Stability against breakup of p p p̄ μ⁻ μ⁻

Five point charges move in continuous three-dimensional space, with H = Σ pᵢ²/2mᵢ + Σᵢ<ⱼ qᵢqⱼ/rᵢⱼ and ħ = 1. Particles 1 to 5 are p, p, p̄, μ⁻, μ⁻, with charges +1, +1, −1, −1, −1 and masses 8.88, 8.88, 8.88, 1, 1 in muon masses, so that energies are in muonic hartree. Only Coulomb forces act, and nothing decays. E is the bottom of the spectrum, at zero total momentum, with identical particles symmetric in space. Labels such as 13 name groups of particles. Is there a bound state, and by how much?

All bounds are rounded outwards (lower ones down, upper ones up). Percentages come from the printed numbers and, except the first trial function's, are rounded down.

By the HVZ theorem the continuum starts at the lowest breakup into two fragments. A trial energy proves binding only against lower bounds on those. A fragment with no attraction counts as 0, and a pair with attraction −g/r and ν = 1/mᵢ + 1/mⱼ has −g²/(2ν). Triples are bounded below by a verified local energy (Barta) or by their pairs, and quadruples by a splitting into triples or by H₂'s clamped-nuclei curve. Upper bounds come from Gaussians or from their own breakups. Rounded outwards:
13 (p p̄), 23: g = 1, ν = 1/8.88 + 1/8.88, energy −2.22
14 (p μ⁻), 15, 24, 25: g = 1, ν = 1/8.88 + 1, energy [−0.44940, −0.44939]
123 (p p p̄): [−2.33906, −2.32659], at least 4.8% below its pair 13
124 (p p μ⁻), 125: [−0.49590, −0.49438], at least 10% below its pair 14
134 (p p̄ μ⁻), 135, 234, 235: [−2.22304, −2.22000], not shown to be below its pair 13
145 (p μ⁻ μ⁻), 245: [−0.47442, −0.47186], at least 4.9% below its pair 14
1234 (p p p̄ μ⁻), 1235: [−3.09803, −2.78088]
1245 (p p μ⁻ μ⁻): [−1.02453, −0.96546]
1345 (p p̄ μ⁻ μ⁻), 2345: [−2.22327, −2.22000]

The breakups, up to symmetry, are:
fragments | their charges | energy
1234 + 5 | 0, −1 | [−3.09803, −2.78088]
145 + 23 | −1, 0 | [−2.69442, −2.69186]
134 + 25 | −1, 0 | [−2.67244, −2.66939]
123 + 45 | +1, −2 | [−2.33906, −2.32659]
1345 + 2 | −2, +1 | [−2.22327, −2.22000]
1245 + 3 | 0, −1 | [−1.02453, −0.96546]
124 + 35 | +1, −2 | [−0.49590, −0.49438]
345 + 12 | −3, +2 | 0
The lowest is 1234 + 5.

A first trial function is exp(−Σ aᵢⱼrᵢⱼ²), with a₁₃ = a₂₃ = 2.3, a₁₄ = a₁₅ = a₂₄ = a₂₅ = 0.048 and the rest zero. Its kinetic energy is (3/2)Σaν ≈ (3/2)(2 × 2.3 × 0.2252 + 4 × 0.048 × 1.113) ≈ 1.874. Each ⟨1/r⟩ is √(8/(πΩ)), where Ω is the pair's resistance in a network of conductances aᵢⱼ: Ω₁₂ = 0.8347, Ω₁₃ = Ω₂₃ = 0.4261, Ω₁₄ = Ω₁₅ = Ω₂₄ = Ω₂₅ = 10.63, Ω₃₄ = Ω₃₅ = 10.63, Ω₄₅ = 20.83. The potential energy is 1.747 − 2 × 2.445 − 4 × 0.4894 + 2 × 0.4894 + 0.3496 ≈ −3.772. The total, about −1.898, is 39% short of −3.09803.

Sums of such Gaussians, symmetrized and with every aᵢⱼ locally optimized as a random search adds terms, under a growing cap on their widths, give in ball arithmetic the upper bounds U. Margins are relative, and rounded down.
Gaussians | U | margin below −3.09803 | below −2.78088 (no proof) | seconds
1 | −2.344 | −24.4% | −15.8% | 0.04
4 | −2.694 | −13.1% | −3.13% | 0.2
12 | −2.777 | −10.4% | −0.140% | 0.8
35 | −2.80043 | −9.61% | 0.703% | 2.3
100 | −2.80565 | −9.44% | 0.890% | 6.8
300 | −2.80653 | −9.41% | 0.922% | 40

The best U is 0.026 below the fragments' own upper bound, but two upper bounds prove nothing. Binding stays unproved until 1234 + 5 can be shown to lie above −2.80653. A separate splitting of H into triples gives E ≥ −3.7069, so the binding energy is at most 0.927.

In the last trial state (⟨1/r⟩ is rounded so as to raise the energy, and ⟨r⟩ is uncertified):
pairs | qᵢqⱼ | ⟨1/r⟩ | ⟨r⟩ | ⟨r⟩ of the pair alone
12 | +1 | 1.4209 | 0.930 | –
13, 23 | −1 | 3.0402 | 0.605 | 0.338
14, 15, 24, 25 | −1 | 0.58082 | 3.01 | 1.67
34, 35 | +1 | 0.54308 | 3.05 | –
45 | +1 | 0.28365 | 4.78 | –